Three charges, L = 1 with even parity: bounding the angular correlation from both sides by a moment bootstrap

Particles 1 and 2 move with masses 1 and 4 and charges −1 and −1, around a fixed particle 3 of charge 1.5. The distances of 1 and 2 from 3 are a and b, and from each other u. Throughout, ∇² stands for Σ∇ᵢ²/mᵢ and ∇f·∇g for Σ∇ᵢf·∇ᵢg/mᵢ, summed over the moving particles. E is the lowest level with orbital angular momentum 1 and even parity. In units with ħ = 1, in which the Coulomb energy of unit charges at unit distance is 1,
  H = −∇²/2 + V, with V = −3/(2a) − 3/(2b) + 1/u.
Take it as known from a trial state that E ≤ −1.1574. The trial state's other means are not bounds, however. The task is to bound the angular correlation in the exact state, without a basis set.

The configurations are |a − b| ≤ u ≤ a + b. The cosines of the triangle's angles at 1, 2 and 3 are c₁ = (a² + u² − b²)/(2au), c₂ = (b² + u² − a²)/(2bu) and c = (a² + b² − u²)/(2ab). The Cartesian coordinates x₁, y₁, x₂, y₂ are measured from 3. The lowest state with angular momentum 0 about the z axis is unique and has no nodes beyond those that its symmetry forces, so it is χ times a function of a, b and u, where χ = x₁y₂ − y₁x₂. As ∇²χ = 0, ∇²(χf) = χΔf, where Δf = ∇²f + 2∇χ·∇f/χ. Then
  |∇a|² = 1, |∇b|² = 1/4, |∇u|² = 5/4, ∇a·∇b = 0, ∇a·∇u = c₁, ∇b·∇u = c₂/4, Δa = 4/a, Δb = 1/b, Δu = 5/u.
The quantity to bound is the mean of O = c. In the trial state, which comes from a large variational calculation, this mean is about −0.008 (computed).

Let ψ be the lowest state, ⟨X⟩ the mean of X with weight |ψ|², and g = ∇ ln(ψ/χ). For any function f, ⟨f(H − E)⟩ = 0, which after integrating by parts reads
  ⟨f|g|²/2 + f(V − E) − Δf/4⟩ = 0.
For any vector field Y, integrating by parts gives
  ⟨Y·g + div Y/2⟩ = 0,
where div includes the weight |χ|², so that div(h∇v) = ∇h·∇v + hΔv. Here Y and ∇f must stay bounded near the charges, have no jumps, and grow at most like a power, so that no boundary term is left. The bootstrap keeps a few of these identities, forgets that they come from a wave function, and allows any probability distribution of the configuration and of g that satisfies them. The bound is the most extreme mean of any allowed distribution. An identity that this distribution already satisfies can't improve it alone. One that it violates may not either, if other distributions tie with it. To prove a bound, add the identities with multipliers, so that f and Y become sums, and κ multiplies the virial theorem, ⟨|g|²/2 − V′/2⟩ = 0, where V′ is the derivative of V with respect to a dilation, which multiplies each term by its degree in length. Completing the square in g gives
  ⟨f(V − E) − κV′/2 − Δf/4 + div Y/2 − |Y|²/(2(f + κ))⟩ ≤ 0, provided that f ≥ 0 and f + κ ≥ 0.
As f ≥ 0, this stays true with E raised to −1.1574. Call the function in these brackets U. Then if O + U ≥ C everywhere, ⟨O⟩ ≥ C, and if O − U ≤ C everywhere, ⟨O⟩ ≤ C. “Proved” means that this was verified rigorously for all configurations by Bernstein subdivision. Proved bounds are rounded outwards. Limits are for ε → 0⁺, and a vanishing probability can still add to a mean that is large there. The distributions are rounded, so they meet even the kept identities only to within about 3% of their terms.

Each round scans a list of 26 simple identities (28 for the upper bound) for single additions, taking each f with its matching Y. It also looks for groups, by adding all the identities up to some degree and, if they gain, dropping the least useful in turn. It sets aside additions that gain too little, are numerically doubtful, or would bring more than 8 new identities or 18 in all. Of the rest it keeps the one with the largest estimate of ln(old gap/new gap)/(n + 1), even if another has a better bound. Here n is the number of identities added, and the gap is to the trial state's mean of O. Any other additions shown are picked afterwards, and only if their bounds are worse and don't nearly tie. The tests on the distributions also come afterwards, and play no part in the choice.

First the lower bound. Start with (1), (2) and (3):
  (1) f = 1: ⟨|g|²⟩/2 − 3⟨1/a⟩/2 − 3⟨1/b⟩/2 + ⟨1/u⟩ − E = 0.
  (2) Y = ∇a: ⟨∇a·g⟩ + 2⟨1/a⟩ = 0.
  (3) Y = ∇b: ⟨∇b·g⟩ + ⟨1/b⟩/2 = 0.
These alone give nothing beyond the range of O itself (computed).

Round 1. Some of the candidate identities:
  (4) f = u: ⟨u|g|²⟩/2 − 5⟨1/u⟩/4 + 1 − 3⟨u/a⟩/2 − 3⟨u/b⟩/2 − E⟨u⟩ = 0.
  (5) Y = u∇a: ⟨u∇a·g⟩ + 2⟨u/a⟩ + ⟨c₁⟩/2 = 0.
  (6) Y = u∇b: ⟨u∇b·g⟩ + ⟨u/b⟩/2 + ⟨c₂⟩/8 = 0.
  (7) Y = ∇u: ⟨∇u·g⟩ + 5⟨1/u⟩/2 = 0.
  (8) f = b: ⟨b|g|²⟩/2 − ⟨1/b⟩/4 − 3/2 − 3⟨b/a⟩/2 + ⟨b/u⟩ − E⟨b⟩ = 0.
  (9) Y = b∇a: ⟨b∇a·g⟩ + 2⟨b/a⟩ = 0.
  (10) Y = b∇b: ⟨b∇b·g⟩ + 5/8 = 0.
Adding identities to those kept so far would give (computed):
  (4), (5) and (6): no gain (meaning under about 1% of what is left to gain)
  (7): ⟨O⟩ ≥ −0.16
  (8), (9) and (10): no gain
Keep (7). With f = 3.333 and Y = 2.5∇a + 10∇b − 1.333∇u, ⟨O⟩ ≥ −0.164 is proved.
One more round was tried, but did not end in a better proved bound.

Now the upper bound. Start with (1), (2) and (3).
These alone give nothing beyond the range of O itself (computed).

Round 1. Some of the candidate identities:
  (11) The virial theorem, from ⟨[H, G]⟩ = 0 for the generator G of dilations: ⟨|g|²⟩/2 − 3⟨1/a⟩/4 − 3⟨1/b⟩/4 + ⟨1/u⟩/2 = 0.
  (12) f = a: ⟨a|g|²⟩/2 − ⟨1/a⟩ − 3/2 − 3⟨a/b⟩/2 + ⟨a/u⟩ − E⟨a⟩ = 0.
  (13) Y = a∇b: ⟨a∇b·g⟩ + ⟨a/b⟩/2 = 0.
  (14) f = bu: ⟨bu|g|²⟩/2 − 5⟨b/u⟩/4 − ⟨u/b⟩/4 − 3⟨bu/a⟩/2 + ⟨b⟩ − 3⟨u⟩/2 − ⟨c₂⟩/8 − E⟨bu⟩ = 0.
  (15) Y = bu∇a: ⟨bu∇a·g⟩ + 2⟨bu/a⟩ + ⟨bc₁⟩/2 = 0.
  (16) Y = bu∇b: ⟨bu∇b·g⟩ + 5⟨u⟩/8 + ⟨bc₂⟩/8 = 0.
Adding identities to those kept so far would give (computed):
  (11): no gain
  (7): no gain
  (7), (8), (9), (12) and (13): ⟨O⟩ ≤ 0.23
  (14), (15) and (16): no gain
Keep (7), (8), (9), (12) and (13). Leaving one of them out would give, for example (computed):
  (8), (9), (12) and (13) alone: no gain
With f = 0.6 + 0.756a + 0.2b and Y = (0.84 + 0.3b)∇a + (2 + 2.3a)∇b + 1.1∇u, ⟨O⟩ ≤ 0.24 is proved.
The allowed distribution with the largest ⟨O⟩ is about this one (computed), which no wave function has:
  probability 0.87 at a = 6.56, b = 0.61, u = 6.39 (71° apart as seen from 3), with g = −0.18∇a − 3.01∇b − 0.19∇u
  probability 0.13 at a = 1.6, b = 2.2, u = 3.2 (114° apart as seen from 3), with g = −0.67∇a − 2.52∇b − 0.49∇u
  probability 0.46ε at a = 1/ε, b = 50, u = 1/ε + 50 (particle 1 far away, in line on opposite sides of 3), with g = −3.04∇b
  probability 0.02ε² at a = ε², b = ε + ε², u = ε (both at 3, in line on the same side of 3), with g = −1.4∇a − 3.33∇b − 1.83∇u
  probability 0.016ε² at a = 1/ε, b = 1/ε² + 1/ε, u = 1/ε² (both far away, in line on the same side of 3), with g = −1.5∇a

Round 2. Some of the candidate identities, tested on this distribution with E = −1.1574:
  (4) as above.
    Here the left side is 7.8 − 0.2 + 1.0 − 1.7 − 14.0 + 7.5 ≈ 0.4.
  (6) as above.
    Here the left side is −4.78 + 4.66 − 0.01 ≈ −0.13.
  (10) as above.
    Here the left side is −0.605 + 0.625 ≈ 0.020.
  (17) Y = b∇u: ⟨b∇u·g⟩ + 5⟨b/u⟩/2 + ⟨c₂⟩/8 = 0.
    Here the left side is −0.588 + 0.431 − 0.011 ≈ −0.168.
  (11) as above.
    Here the left side is 1.24 − 0.18 − 1.11 + 0.09 ≈ 0.04.
Adding identities to those kept so far would give (computed):
  (4), (6) and (10): ⟨O⟩ ≤ 0.162
  (17): ⟨O⟩ ≤ 0.219
  (11): ⟨O⟩ ≤ 0.219
Keep (4), (6) and (10). Leaving one of them out would give, for example (computed):
  (4) and (6) alone: ⟨O⟩ ≤ 0.196
  (4) and (10) alone: ⟨O⟩ ≤ 0.194
With f = 0.01 + 1.22a + 1.11b − 0.69u and Y = (0.62 + 0.54b)∇a + (0.6 + 4a + 3b − 2.4u)∇b + 0.7∇u, ⟨O⟩ ≤ 0.167 is proved.
One more round was tried, but did not end in a better proved bound.

Together, −0.164 ≤ ⟨O⟩ ≤ 0.167.